Rydberg blockade on an 18-site patch of the kagome lattice, at detuning Δ = 3

18 atoms sit on a triangular grid of spacing 1 (dots are empty):
 .   .   1   2   .
   .   3   .   4
 5   6   7   8   .
   9   .  10   .
11  12  13  14  15
   .  16   .  17
 .  18   .   .   .
A radius of 1.3 blockades 26 pairs. No such pair may be doubly excited. In units of half the Rabi frequency, H = −Σ σˣᵢ − Δk on the allowed configurations, where k counts excited atoms and Δ = 3. Bound the lowest energy E₀.

Bounds, including those on Hψ/ψ, ⟨k⟩ and the cliques' levels, are rounded outwards (lower ones down, upper ones up) unless marked ≈. Widths come from the printed bounds.

Keeping the blockade only inside the cliques {1,3}, {2,4}, {5,6,9}, {7,8,10}, {11}, {12,13,16}, {14,15,17}, {18} enlarges the space, which can only lower the energy. Each clique is then a superatom whose drive grows as √size, with lowest level −(3 + √(9 + 4×3))/2 > −3.792, −(3 + √(9 + 4×2))/2 > −3.562 and −(3 + √(9 + 4×1))/2 > −3.303, so E₀ ≥ −4×3.792 − 2×3.562 − 2×3.303 = −28.898.

Off-diagonal elements are ≤ 0, so E₀ ≥ min Hψ/ψ for any ψ > 0 (Barta). The N(k) configurations with k excitations leave at most F(k) atoms free to be excited. Take ψ = 1.58ᵏ. Then Hψ/ψ (last column) is lowest for an excited set that leaves the most free:
k | N | such a set | its free atoms | F | −k/1.58 − 3k − 1.58F ≥
0 | 1 | {} | {1…18} | 18 | −28.44
1 | 18 | {18} | {1…15,17} | 16 | −28.92
2 | 127 | {1,4} | {5,6,7,9…18} | 13 | −27.81
3 | 451 | {1,4,18} | {5,6,7,9…15,17} | 11 | −28.28
4 | 860 | {1,4,5,7} | {11…18} | 8 | −27.18
5 | 867 | {1,4,5,7,11} | {13…18} | 6 | −27.65
6 | 424 | {1,4,5,7,11,18} | {13,14,15,17} | 4 | −28.12
7 | 84 | {1,4,5,7,11,13,18} | {15,17} | 2 | −28.6
8 | 4 | {1,4,5,7,11,13,15,18} | {} | 0 | −29.07
So this ψ gives E₀ ≥ −29.07. From above, ψ = 5.5ᵏ weights the rows by N×30.25ᵏ, mostly k = 6 (6.4%), k = 7 (38.2%) and k = 8 (55.0%). The unrounded weights give ⟨k⟩ ≥ 7.4772, so E₀ ≤ −(3 + 2/5.5)⟨k⟩ ≤ −25.15.

Now let ψ be any function of k. Barta gives E₀ ≥ −28.5 if every ratio r(k) = ψ(k+1)/ψ(k) has F(k)r(k) ≤ 28.5 − 3k − k/r(k−1). Rounding each down:
  r(0) = 28.5/18 → 1.583
  r(1) = (28.5 − 3 − 1/1.583)/16 → 1.554
  r(2) = (28.5 − 6 − 2/1.554)/13 → 1.631
  r(3) = (28.5 − 9 − 3/1.631)/11 → 1.605
  r(4) = (28.5 − 12 − 4/1.605)/8 → 1.75
  r(5) = (28.5 − 15 − 5/1.75)/6 → 1.773
  r(6) = (28.5 − 18 − 6/1.773)/4 → 1.778
  r(7) = (28.5 − 21 − 7/1.778)/2 → 1.781
and finally 28.5 − 24 − 8/1.781 ≈ 0.0081 ≥ 0. This is a tridiagonal eigenproblem with squared off-diagonals (k+1)F(k) = 18, 32, 39, 44, 40, 36, 28, 16. Rayleigh's upper bound replaces F(k) by its mean (k+1)N(k+1)/N(k), giving 18, 2²×127/18 ≈ 28.2, 3²×451/127 ≈ 32.0, 4²×860/451 ≈ 30.5, 5²×867/860 ≈ 25.2, 6²×424/867 ≈ 17.6, 7²×84/424 ≈ 9.71, 8²×4/84 ≈ 3.05.

Barta's and Rayleigh's bounds, each optimized separately, with parameters counted after symmetry and widths relative to the 2.7135 that driving provably gains below −24:
  ψ(k), from the two tridiagonal eigenvalues (8 parameters): [−28.4958, −25.2828], 118%
  a factor per excited atom (17 parameters, 0.1 s): [−27.7876, −26.7006], 40%
  × a function of k (24 parameters, 0.1 s): [−27.3280, −26.7008], 23%
  × a factor per free atom (37 parameters, 0.8 s): [−26.7708, −26.7020], 2.5%
  × pair factors at distance 2 in the blockade graph (59 parameters, 3 s): [−26.7657, −26.7020], 2.3%
  eigenvector (all 2836 configurations): [−26.7136, −26.7135]

With 59 parameters, the ψ found by minimizing ⟨H⟩ has min Hψ/ψ ≈ −33.20, while Barta's best ψ has ⟨H⟩ ≈ −26.59.

Eigenvectors also give E₀ ≥ −24.9192 at Δ = 2.75 and −28.5344 at 3.25. By concavity in Δ, the ground state's ⟨k⟩ lies between 4(26.7135 − 24.9192) = 7.1772 and 4(28.5344 − 26.7135) = 7.2836. So a measurement finds one of the 4 maximum independent sets with probability ≥ ⟨k⟩ − 7 ≥ 0.1772 (numerically 0.45).